Ising model on the pyrochlore lattice, with J₁, J₂, J₃, W and h

The infinite pyrochlore lattice has sites (0,0,0), (1,1,0), (1,0,1), (0,1,1), repeated with periods (2,2,0), (2,0,2) and (0,2,2), with metric R² = x² + y² + z². Each site has a spin σ = ±1, and H = Σ J σᵢσⱼ + Σ W σᵢσⱼσₖ − Σ h σᵢ, counting each pair once, with couplings labelled by symmetry class. W acts on every image of the equilateral triangle (0,0,0), (1,1,0), (1,0,1) (2 per site).

class | R² | example | pairs per site
1 | 2 | (0,0,0) to (1,1,0) | 3
2 | 6 | (0,0,0) to (2,−1,1) | 6
3 | 8 | (0,0,0) to (−2,2,0), no site at its midpoint | 3

Bound the ground-state energy per site, E₀, for (J₁, J₂, J₃, W, h) = (10, −2, 1, 3, 33), (4, −1, −2, 1, 13), (3, 1, 1, 1, 1), (6, 5, 4, −2, 29) and (4, 2, 4, −1, 14).

With spatial averages M = ⟨σ⟩, C = ⟨σᵢσⱼ⟩ and T = ⟨σᵢσⱼσₖ⟩, the energy per site is E = 3J₁C₁ + 6J₂C₂ + 3J₃C₃ + 2WT − hM. An inequality that holds in every state of a small cluster can be averaged over all the cluster's symmetry images. That makes it a linear constraint on these moments in any configuration, periodic or not. Below, a, b, c, … are the values on a cluster's sites, in order, and brackets give the classes of their pairs. Each step adds a constraint that the last optimum violates, and minimizes E again. The steps were picked from a wider search, with the final certificate known.

For (10, −2, 1, 3, 33), E = −33M + 30C₁ − 12C₂ + 3C₃ + 6T. Term by term, E ≥ −84 at the moments (M, C₁, C₂, C₃, T) = (1, −1, 1, −1, −1).
On the pair a (0,0,0), b (1,1,0) [in class 1], L₁ = ⟨(1−a)(1−b)⟩ = 1 − 2M + C₁ ≥ 0. It was −2 at the last optimum; now linear programming gives E ≥ −51 at (0, −1, 1, −1, −1).
On the triangle a (0,0,0), b (1,1,0), c (2,−1,1) [ab in class 1; ac, bc in 2], ⟨(a+b−c)²⟩ = 3 + 2C₁ − 4C₂ ≥ 1, as the sum is odd, so L₂ = 1 + C₁ − 2C₂ ≥ 0. It was −2; now E ≥ −39 at (0, −1, 0, −1, −1).
On (0,0,0), (1,1,0), (1,0,1) [all pairs in class 1], (a+b+c)² ≥ 1 gives L₃ = 1 + 3C₁ ≥ 0. It was −2; now E ≥ −34 at (1/3, −1/3, 1/3, −1, −1).
On (0,0,0), (−2,2,0) [in class 3], L₄ = ⟨(1−a)(1−b)⟩ = 1 − 2M + C₃ ≥ 0. It was −2/3; now E ≥ −32 at (1/3, −1/3, 1/3, −1/3, −1).
On the regular tetrahedron a (0,0,0), b (1,1,0), c (1,0,1), d (0,1,1) [all pairs in class 1], ⟨(a+b+c+d−1)²⟩ = 5 − 8M + 12C₁ ≥ 1, so L₅ = 1 − 2M + 3C₁ ≥ 0. It was −2/3; now E ≥ −57/2 at (1/2, 0, 1/2, 0, −1).
On (0,0,0), (1,1,0), (1,0,1), add these lines, whose means follow the arrows:
  −(a + b + c) → −3M
  −(ab + ac + bc) → −3C₁
  3abc → 3T
Over 2³ states the least sum is −3, so L₆ = 1 − M − C₁ + T ≥ 0. It was −1/2; now E ≥ −51/2 at (1/2, 0, 1/2, 0, −1/2).
The certificate is E + 51/2 = (3/4)L₁ + 6L₂ + 3L₄ + (39/4)L₅ + 6L₆, in which no term is negative. From above, a search of periodic cells suggests σ = −1 only at (0,0,0), (2,3,1), (3,1,2), (1,2,3), with periods (4,0,0), (0,4,0), (0,0,4) (16-site cell). Per cell 24 of 48, 24 of 96 and 24 of 48 pairs are antiparallel, which matches the optimum, so E₀ = −51/2.
Relative to the ordering energy (a uniformly random configuration’s energy minus this one’s), 51/2, the gap went 229%, 100%, 53%, 33%, 25%, 12%, 0, and dropping one constraint reopens it to 2.0% (L₁), 27% (L₂), 12% (L₄), 25% (L₅) or 12% (L₆). For general couplings the multipliers are (3h − 6J₁ − 6J₂ − 18J₃ − 10W)/4 on L₁, −3J₂ on L₂, 3J₃ on L₄, (6J₁ + 6J₂ + 6J₃ + 6W − h)/4 on L₅ and 2W on L₆. Varying W alone, the proof holds for 0 ≤ W ≤ 33/10.

For (4, −1, −2, 1, 13), E = −13M + 12C₁ − 6C₂ − 6C₃ + 2T. With L₁ to L₆, E ≥ −33/2 at (1/2, 0, 1/2, 1, −1/2).
On (2,−2,0), (0,0,0), (1,0,1) [bc in 1; ac in 2; ab in 3], (b+c−a)² ≥ 1 gives L₇ = 1 + C₁ − C₂ − C₃ ≥ 0. It was −1/2; now E ≥ −27/2 at (1/2, 0, 1/2, 1/2, −1/2).
The certificate is E + 27/2 = (17/4)L₁ + (5/4)L₅ + 2L₆ + 6L₇. Take σ = −1 only where x + y − z ≡ 2 mod 4 (4-site cell). Per cell 6 of 12, 12 of 24 and 0 of 12 pairs are antiparallel, and the moments are (1/2, 0, 0, 1, −1/2), so E₀ = −27/2.
Relative to the ordering energy, 27/2, the gap went 22%, 0, and dropping one constraint reopens it to 21% (L₁), 6.2% (L₅), 11% (L₆) or 22% (L₇).

For (3, 1, 1, 1, 1), E = −M + 9C₁ + 6C₂ + 3C₃ + 2T. With L₁ to L₇, E ≥ −14 at (0, −1/3, −1, −1, −1).
On (2,2,0), (1,0,1), (3,1,2) [all pairs in class 2], (a+b+c)² ≥ 1 gives L₈ = 1 + 3C₂ ≥ 0. It was −2; now E ≥ −10 at (0, −1/3, −1/3, −1, −1).
On (0,0,0), (−2,2,0), (−2,0,2) [all pairs in class 3], (a+b+c)² ≥ 1 gives L₉ = 1 + 3C₃ ≥ 0. It was −2; now E ≥ −8 at (0, −1/3, −1/3, −1/3, −1).
On the regular tetrahedron a (0,0,0), b (1,1,0), c (1,0,1), d (0,1,1), add:
  a + b + c + d → 4M
  2(ab + ac + ad + bc + bd + cd) → 12C₁
  3(abc + abd + acd + bcd) → 12T
Over 2⁴ states the least sum is −4, so L₁₀ = 1 + M + 3C₁ + 3T ≥ 0. It was −3; now E ≥ −6 at (0, −1/3, −1/3, −1/3, 0).
On a (1,1,0), b (2,2,0), c (1,0,1), d (0,1,1), e (2,0,2) [ab, ac, ad, cd, ce in 1; ae, bc, bd, de in 2; be in 3], ⟨(a+b+c+d+e)²⟩ = 5 + 10C₁ + 8C₂ + 2C₃ ≥ 1, so L₁₁ = 2 + 5C₁ + 4C₂ + C₃ ≥ 0. It was −4/3; now E ≥ −211/45 at (1/3, −1/15, −1/3, −1/3, −17/45).
On a (1,1,0), b (2,2,0), c (1,0,1), d (2,0,2), e (0,2,2) [ab, ac, cd in 1; ad, ae, bc, ce in 2; bd, be, de in 3], ⟨(a+b+c+d+e)²⟩ = 5 + 6C₁ + 8C₂ + 6C₃ ≥ 1, so L₁₂ = 2 + 3C₁ + 4C₂ + 3C₃ ≥ 0. It was −8/15; now E ≥ −13/3 at (1/3, −1/9, −1/3, −1/9, −1/3).
On a (1,1,0), b (2,2,0), c (1,0,1), d (0,1,1), e (2,0,2), f (0,2,2) [ab, ac, ad, cd, ce, df in 1; ae, af, bc, bd, cf, de in 2; be, bf, ef in 3], ⟨(a+b+c+d+e+f−1)²⟩ = 7 − 12M + 12C₁ + 12C₂ + 6C₃ ≥ 1, so L₁₃ = 1 − 2M + 2C₁ + 2C₂ + C₃ ≥ 0. It was −2/3; now E ≥ −4 at (0, −1/3, 0, −1/3, 0).
The certificate is E + 4 = (1/3)L₉ + (2/3)L₁₀ + (25/24)L₁₁ + (1/24)L₁₂ + (5/6)L₁₃. Take σ = −1 only at (0,0,0), (1,5,0), (1,0,1), (3,2,1), (2,3,1), (0,5,1), (0,2,2), (1,3,2), with periods (2,0,2), (2,4,−2), (−2,4,2) (16-site cell). Per cell 32 of 48, 48 of 96 and 32 of 48 pairs are antiparallel, which matches the optimum, so E₀ = −4.
Relative to the ordering energy, 4, the gap went 250%, 150%, 100%, 50%, 17%, 8.3%, 0, and dropping one constraint reopens it to 50% (L₁₀), 12% (L₁₁), 0.56% (L₁₂) or 8.3% (L₁₃). Dropping just L₉ costs nothing. As C₁ = −1/3 + (1/3)L₉ + (1/2)L₁₁ − (1/2)L₁₂, any configuration within ε of E₀ has −1/3 − 12ε ≤ C₁ ≤ −1/3 + ε.

For (6, 5, 4, −2, 29), E = −29M + 18C₁ + 30C₂ + 12C₃ − 4T. With L₁ to L₁₃, E ≥ −70/3 at (2/3, 1/3, −1/3, 1/3, 1).
On (0,0,0), (2,−1,1) [in class 2], L₁₄ = ⟨(1−a)(1−b)⟩ = 1 − 2M + C₂ ≥ 0. It was −2/3; now E ≥ −65/3 at (1/3, 1/3, −1/3, −1/3, 1).
On the sites of L₁₀, add:
  −(a + b + c + d) → −4M
  2(ab + ac + ad + bc + bd + cd) → 12C₁
  −3(abc + abd + acd + bcd) → −12T
Over 2⁴ states the least sum is −4, so L₁₅ = 1 − M + 3C₁ − 3T ≥ 0. It was −4/3; now E ≥ −179/9 at (1/3, 1/3, −1/3, −1/3, 5/9).
On a (1,1,0), b (2,2,0), c (1,0,1), d (0,1,1), e (2,0,2), f (0,2,2), add:
  −3(a + c + d) − 6(b + e + f) → −27M
  2(ab + ce + df) + ac + ad + cd → 9C₁
  2(ae + af + bc + bd + cf + de) → 12C₂
  4(be + bf + ef) → 12C₃
  −acd → −T
Over 2⁶ states the least sum is −11, so L₁₆ = 11 − 27M + 9C₁ + 12C₂ + 12C₃ − T ≥ 0. It was −32/9; now E ≥ −53/3 at (1/3, 1/9, −1/3, 1/9, 1/3).
The certificate is E + 53/3 = (25/6)L₈ + (9/2)L₁₃ + L₁₄ + (9/8)L₁₅ + (5/8)L₁₆. Take σ = −1 only where z ≡ 0 mod 3 (12-site cell). Per cell 16 of 36, 48 of 72 and 16 of 36 pairs are antiparallel, which matches the optimum, so E₀ = −53/3.
Relative to the ordering energy, 53/3, the gap went 32%, 23%, 13%, 0, and dropping one constraint reopens it to 28% (L₈), 8.8% (L₁₃), 2.3% (L₁₄), 14% (L₁₅) or 13% (L₁₆). The simpler choice of σ = −1 only where y ≡ 0, 1 mod 4 (8-site cell) has moments (0, 1/3, −1/3, −1/3, 0), so the certificate's nonzero terms are L₁₃ = 2/3, L₁₄ = 2/3, L₁₅ = 2 and L₁₆ = 6, and it lies (9/2)·(2/3) + 2/3 + (9/8)·2 + (5/8)·6 = 29/3 above the lower bound.

For (4, 2, 4, −1, 14), E = −14M + 12C₁ + 12C₂ + 12C₃ − 2T. With L₁ to L₁₆, E ≥ −64/7 at (1/7, 1/7, −1/3, −1/3, 3/7).
On the tetrahedron a (0,0,0), b (−2,2,0), c (0,1,1), d (−2,0,2) [ac in 1; bc, cd in 2; ab, ad, bd in 3], ⟨(a+b+c+d−1)²⟩ = 5 − 8M + 2C₁ + 4C₂ + 6C₃ ≥ 1, so L₁₇ = 2 − 4M + C₁ + 2C₂ + 3C₃ ≥ 0. It was −2/21; now E ≥ −244/27 at (1/9, 1/9, −1/3, −1/3, 11/27).
On the sites of L₁₆, add:
  −(a + c + d) − 2(b + e + f) → −9M
  2(ab + ce + df) + ac + ad + cd → 9C₁
  2(ae + af + bc + bd + cf + de) → 12C₂
  4(be + bf + ef) → 12C₃
  acd → T
Over 2⁶ states the least sum is −7, so L₁₈ = 7 − 9M + 9C₁ + 12C₂ + 12C₃ + T ≥ 0. It was −16/27; now E ≥ −44/5 at (1/5, −1/15, −1/15, −1/3, 1/5).
The certificate is E + 44/5 = (2/5)L₉ + (12/5)L₁₃ + (4/5)L₁₅ + (6/5)L₁₇ + (2/5)L₁₈. Take σ = −1 only where 3x − z ≡ 0, 1, 3, 4 mod 10 (20-site cell). Per cell 32 of 60, 64 of 120 and 40 of 60 pairs are antiparallel, which matches the optimum, so E₀ = −44/5.
Relative to the ordering energy, 44/5, the gap went 3.9%, 2.7%, 0, and dropping one constraint reopens it to 0.65% (L₉), 0.65% (L₁₃), 18% (L₁₅) or 2.7% (L₁₈). Dropping just L₁₇ costs nothing. The simpler choice of σ = −1 only at (0,0,0), (1,5,0), (1,0,1), (3,2,1), (2,3,1), (0,5,1), (0,2,2), (1,3,2), with periods (2,0,2), (2,4,−2), (−2,4,2) (16-site cell) has moments (0, −1/3, 0, −1/3, 0), so the certificate's nonzero term is L₁₇ = 2/3, and it lies (6/5)·(2/3) = 4/5 above the lower bound.

The searches whose results were kept took 1 s.